Two-sided bounds on the three lowest P° levels of charges −1, −2, +4 with masses 10, 1, ∞

Particles 1, 2 and 3 have charges −1, −2, +4 and masses 10, 1, ∞, and move in continuous space. With ħ = 1,
H = p₁²/20 + p₂²/2 − 4/r₁ − 8/r₂ + 2/r₁₂,
where r₁ and r₂ are measured from particle 3.
The P° sector has L = 1 and odd parity. Its continuum starts at E∞ = −80, the 1s energy of the pair (1, 3). Enclose its lowest levels E₁ ≤ E₂ ≤ E₃, relative to the binding energies Bₖ = E∞ − Eₖ.

Bounds and the final ranges are rounded outwards (lower ends down, upper ends up). Gaps, shortfalls and percentages in the text come from the printed numbers, unless stated otherwise.

Dropping the repulsion. Removing the positive term 2/r₁₂ lowers every level and leaves the hydrogenic energies −80/n₁² − 32/n₂², of which those with both particles above 1s lie in the continuum. So E₁ ≥ −88.000 (1s2p), E₂ ≥ −83.556 (1s3p), E₃ ≥ −82.000 (1s4p) and E₄ ≥ −81.280 (1s5p). Particle 1's orbital is named first. The radial functions begin 1s ∝ exp(−40r₁), 2p ∝ r₂ exp(−4r₂), 3p ∝ r₂(1 − (4/3)r₂) exp(−(8/3)r₂), 4p ∝ r₂(1 − 2r₂ + 0.8r₂²) exp(−2r₂) and 5p ∝ r₂(1 − 2.4r₂ + 1.536r₂² − 0.273r₂³) exp(−1.6r₂).

Bazley's projection. Part of the repulsion can be put back: summed over the lowest j of these states, Cauchy–Schwarz gives 1/r₁₂ ≥ Σ |m⟩(D⁻¹)ₘₙ⟨n| with Dₘₙ = ⟨m|r₁₂|n⟩. For 1s2p, 1s3p, 1s4p and 1s5p,
D ≈ [0.626, −0.221, −0.0924, −0.0557; −0.221, 1.56, −0.470, −0.192; −0.0924, −0.470, 2.88, −0.797; −0.0557, −0.192, −0.797, 4.56],
2D⁻¹ ≈ [3.44, 0.571, 0.233, 0.107; 0.571, 1.47, 0.290, 0.119; 0.233, 0.290, 0.792, 0.153; 0.107, 0.119, 0.153, 0.472],
whose diagonal keeps 86%, 83%, 79% and 74% of their mean repulsions 4.00, 1.78, 1.00 and 0.640. Adding such a matrix, unrounded, to the j energies and diagonalizing gives the bounds below, for some of the j tried. States left out keep their energies, and are named in brackets where they set a bound.
j | up to | E₁ ≥ | E₂ ≥ | E₃ ≥ | E₄ ≥
1 | 1s2p | −84.807 | −83.556 (1s3p) | −82.000 (1s4p) | −81.280 (1s5p)
2 | 1s3p | −84.729 | −82.120 | −82.000 (1s4p) | −81.280 (1s5p)
3 | 1s4p | −84.706 | −82.106 | −81.280 (1s5p) | −81.155
4 | 1s5p | −84.696 | −82.098 | −81.177 | −80.889 (1s6p)
5 | 1s6p | −84.691 | −82.093 | −81.175 | −80.748
14 | 1s15p | −84.681 | −82.085 | −81.170 | −80.746

Temple and Lehmann. Take the bound on E₄ as ρ = −80.746. No level lies between E₃ and ρ, so (H − E₃)(H + 80.746) ≥ 0. Any ψ with ⟨H⟩ < −80.746 and variance σ² then gives E₃ ≥ ⟨H⟩ − σ²/(−80.746 − ⟨H⟩). Temple's bound uses the third Rayleigh–Ritz function, and Lehmann's the function that maximizes the right-hand side, among
ψ = [w₂P(Ω) + w₁P(Ω − 2)] exp(−40r₁ − 1.5r₂) + [w₂P(Ω − 1) + w₁P(Ω − 2)] exp(−40r₁ − 8.2r₂) + [w₂P(Ω − 2) + w₁P(Ω − 3)] exp(−40r₁ − 45r₂),
where wⱼ = xⱼ + iyⱼ, and each P(n) is any polynomial of degree n in r₁, r₂, r₁₂ (absent for n < 0). For φ = w₂ exp(−40r₁ − 1.5r₂), with θᵢ the angle at particle i,
Hφ/φ ≈ −81.125 − 5/r₂ + 2/r₁₂,
[H, r₁₂]φ/φ ≈ −2.1/r₁₂ + 4 cos θ₁ + 1.5 cos θ₂ + w₁/(w₂r₁₂),
so a factor 1 + 1.82r₁₂ cancels φ's pole at r₁₂ = 0. The table gives the Ritz upper bound, that function's variance, the two lower bounds, and the gap from Lehmann to Ritz.
Ω | terms | Ritz | σ² | Temple | Lehmann | gap/B₃ | seconds
1 | 5 | −68.0 | 643 | – | – | – | 0.01
2 | 17 | −81.125 | 0.00482 | −81.138 | −81.137 | 0.011 | 0.04
3 | 43 | −81.12516 | 4.98e-4 | −81.1265 | −81.12597 | 7.2e-4 | 0.1
4 | 89 | −81.12517 | 6.46e-5 | −81.12535 | −81.12528 | 9.8e-5 | 0.4
5 | 161 | −81.125170 | 1.53e-5 | −81.125211 | −81.125189 | 1.7e-5 | 1
6 | 265 | −81.12517018 | 2.74e-6 | −81.1251775 | −81.1251733 | 2.8e-6 | 4
Up to Ω = 1 the Ritz value exceeds −80.746, so no lower bound is given. Interval arithmetic certifies −81.1251733 ≤ E₃ ≤ −81.12517018, and the upper bound gives the scale B₃ ≈ 1.125.

A certificate of 10 terms:
ψ = (1 − 1.5r₂ + 0.45r₂²) w₂ exp(−40r₁ − 1.5r₂) + (−0.63r₂ + 0.65r₁₂ − 6.4r₁r₂ + 6.4r₁r₁₂) w₂ exp(−40r₁ − 8.2r₂) + (−0.099 − 1.4r₁ + 0.32r₁₂) w₁ exp(−40r₁ − 8.2r₂)
has ⟨H⟩ ≈ −81.12517 and σ² ≈ 7.87e-4. Subtracting 7.87e-4/0.37917 gives E₃ ≥ −81.1273, which is 0.0019 B₃ short of the upper bound. Refitting without each term in turn, with unrounded coefficients, multiplies the shortfall by 340, 370, 420, 2.8, 3.8, 2.0, 2.0, 2.8, 2.1, 2.2.

Uncertified moments of three trial functions for E₃, where a cusp is the mean logarithmic slope of ψ at contact:
function | Ritz, Ω = 2 | Lehmann, Ω = 2 | Ritz, Ω = 6
⟨r₁⟩ | 0.03750 | 0.03750 | 0.03750
⟨r₂⟩ | 3.833 | 3.838 | 3.833
⟨r₁₂⟩ | 3.834 | 3.838 | 3.833
⟨1/r₁₂⟩ | 0.3749 | 0.3728 | 0.3750
cusp in r₁ (Kato's value: −40) | −40.00 | −40.00 | −40.00

Level 2. The lower bound on E₃, rounded down, now serves as ρ = −81.126, with
ψ = [w₂P(Ω) + w₁P(Ω − 2)] exp(−40r₁ − 2.6r₂) + [w₂P(Ω − 1) + w₁P(Ω − 2)] exp(−40r₁ − 7.3r₂) + [w₂P(Ω − 2) + w₁P(Ω − 3)] exp(−40r₁ − 20r₂). Its first term has Hφ/φ ≈ −83.38 − 2.8/r₂ + 2/r₁₂.
Ω | terms | Ritz | σ² | Temple | Lehmann | gap/B₂ | seconds
1 | 5 | −81.749 | 2.93 | −86.5 | −83.6 | 0.93 | 0.01
2 | 17 | −81.989 | 0.365 | −82.42 | −82.025 | 0.018 | 0.05
3 | 43 | −82.00010 | 0.0185 | −82.022 | −82.00110 | 5.0e-4 | 0.1
4 | 89 | −82.0003857 | 5.46e-4 | −82.00102 | −82.000464 | 3.9e-5 | 0.3
5 | 161 | −82.0003904 | 2.05e-5 | −82.000414 | −82.0003998 | 4.7e-6 | 1
6 | 265 | −82.00039046 | 2.66e-6 | −82.0003936 | −82.0003923 | 9.2e-7 | 4
At Ω = 2, by the unrounded values, Lehmann gives up about 0.010 in ⟨H⟩ to cut σ² from 0.365 to 0.0386. So −82.0003923 ≤ E₂ ≤ −82.00039046, and the upper bound gives the scale B₂ ≈ 2.000.

A certificate of 9 terms:
ψ = (1 − 0.63r₂ − 0.37r₂³) w₂ exp(−40r₁ − 2.6r₂) + (−0.051 + 0.23r₁₂ − 9.9r₁r₂ + 9.9r₁r₁₂) w₂ exp(−40r₁ − 7.3r₂) + (−0.12 + 0.29r₁₂) w₁ exp(−40r₁ − 7.3r₂)
has ⟨H⟩ ≈ −81.99797 and σ² ≈ 0.0103. Subtracting 0.0103/0.87197 gives E₂ ≥ −82.0098, which is 0.0047 B₂ short of the upper bound. Refitted without each term in turn, the shortfall grows by factors of 31, 7.8, 110, 1.2, 1.2, 2.1, 2.1, 1.9, 1.3.

Lehmann's bound on E₂ at Ω = 4, with other proved values of ρ, each rounded down, and its shortfall from the upper bound −82.00039046:
level that ρ bounds, and how | ρ | E₂ ≥ | shortfall/B₂
E₃, no repulsion | −82 | −82.21 | 0.10
E₃, Bazley, j = 14 | −81.17 | −82.000472 | 4.1e-5
E₃, as above | −81.126 | −82.000464 | 3.7e-5
Lehmann's method can also skip a level. Bazley gives E₄ ≥ −80.75, and if (H − E)(H + 80.75) is negative on a two-dimensional space, then two levels lie in between, so E₂ > E. At Ω = 4 that gives E₂ ≥ −82.000445, and cuts the shortfall from 3.7e-5 to 2.7e-5 B₂.
Taking E∞ for ρ, as if no level lay between, would return −81.08, which exceeds the upper bound and is false.

Level 1. The lower bound on E₂, rounded down, now serves as ρ = −82.01, with
ψ = [w₂P(Ω) + w₁P(Ω − 2)] exp(−40r₁ − 5.1r₂) + [w₂P(Ω − 1) + w₁P(Ω − 2)] exp(−40r₁ − 8.8r₂) + [w₂P(Ω − 2) + w₁P(Ω − 3)] exp(−40r₁ − 15r₂). Its first term has Hφ/φ ≈ −93.005 + 2.2/r₂ + 2/r₁₂.
Ω | terms | Ritz | σ² | Temple | Lehmann | gap/B₁ | seconds
0 | 1 | −82.297 | 38.8 | −218 | −218 | 30 | 0.01
1 | 5 | −84.330 | 5.62 | −86.8 | −84.84 | 0.11 | 0.01
2 | 17 | −84.493 | 0.601 | −84.74 | −84.513 | 0.0044 | 0.05
3 | 43 | −84.50099 | 0.0267 | −84.512 | −84.50155 | 1.2e-4 | 0.1
4 | 89 | −84.501194 | 8.18e-4 | −84.50153 | −84.501239 | 1.0e-5 | 0.4
5 | 161 | −84.50119825 | 3.68e-5 | −84.501214 | −84.5012038 | 1.2e-6 | 1
6 | 265 | −84.50119833 | 5.35e-6 | −84.5012005 | −84.5011995 | 2.6e-7 | 4
At Ω = 2, by the unrounded values, Lehmann gives up about 0.017 in ⟨H⟩ to cut σ² from 0.601 to 0.0868. So −84.5011995 ≤ E₁ ≤ −84.50119833, and the upper bound gives the scale B₁ ≈ 4.501.

A certificate of 8 terms:
ψ = (r₂ − 0.39r₂² − 0.56r₁r₂ + 0.56r₁r₁₂ + 0.89r₂³) w₂ exp(−40r₁ − 5.1r₂) + (0.2 + 0.16r₁₂) w₂ exp(−40r₁ − 8.8r₂) + (−0.42r₁) w₁ exp(−40r₁ − 8.8r₂)
has ⟨H⟩ ≈ −84.4818 and σ² ≈ 0.0741. Subtracting 0.0741/2.4718 gives E₁ ≥ −84.512, which is 0.0024 B₁ short of the upper bound. Refitted without each term in turn, the shortfall grows by factors of 95, 2.7, 1.4, 1.4, 13, 130, 2.7, 1.7.

Where the slack in E₁ is. By quadrature, each range of the larger distance holds these shares of the Ritz function's probability and variance:
max(r₁, r₂) | probability at Ω = 4 | σ² at Ω = 2 | σ² at Ω = 4
below 0.01 | < 0.1% | 0.2% | 0.7%
0.01 to 0.1 | < 0.1% | 68.3% | 72.9%
0.1 to 0.8 | 52.4% | 24.7% | 20.8%
0.8 to 2 | 46.8% | 5.1% | 3.4%
above 2 | 0.8% | 1.7% | 2.2%

Bazley's slack. At j = 14, with an eigenvector of about 0.974 1s2p − 0.22 1s3p − 0.053 1s4p − 0.026 1s5p + …, the bound E₁ ≥ −84.681 falls short of the best upper bound by 0.040 B₁. By the unrounded bounds, adding the single state 2s2p recovers 0.0070% of the shortfall, 2p2s 0.30%, 2p3s 0.0031% and 2p3d 0.18%. Adding 2s3p or 3s2p recovers under 0.001%. These gains needn't add, and these states together recover 0.51%.

What follows. Far out, particle 2 feels −6/r, so B = 18/ν² defines an effective quantum number ν. The last 3 columns show how far each lower bound falls short of the best upper one, divided by that level's scale.
k | Bₖ | ν | no repulsion | Bazley | Lehmann
1 | 4.50119833 to 4.50119950 | 1.99973 to 1.99974 | 0.78 | 0.040 | 2.6e-7
2 | 2.00039046 to 2.00039230 | 2.99970 to 2.99971 | 0.78 | 0.042 | 9.2e-7
3 | 1.12517018 to 1.12517330 | 3.99969 to 3.99970 | 0.78 | 0.040 | 2.8e-6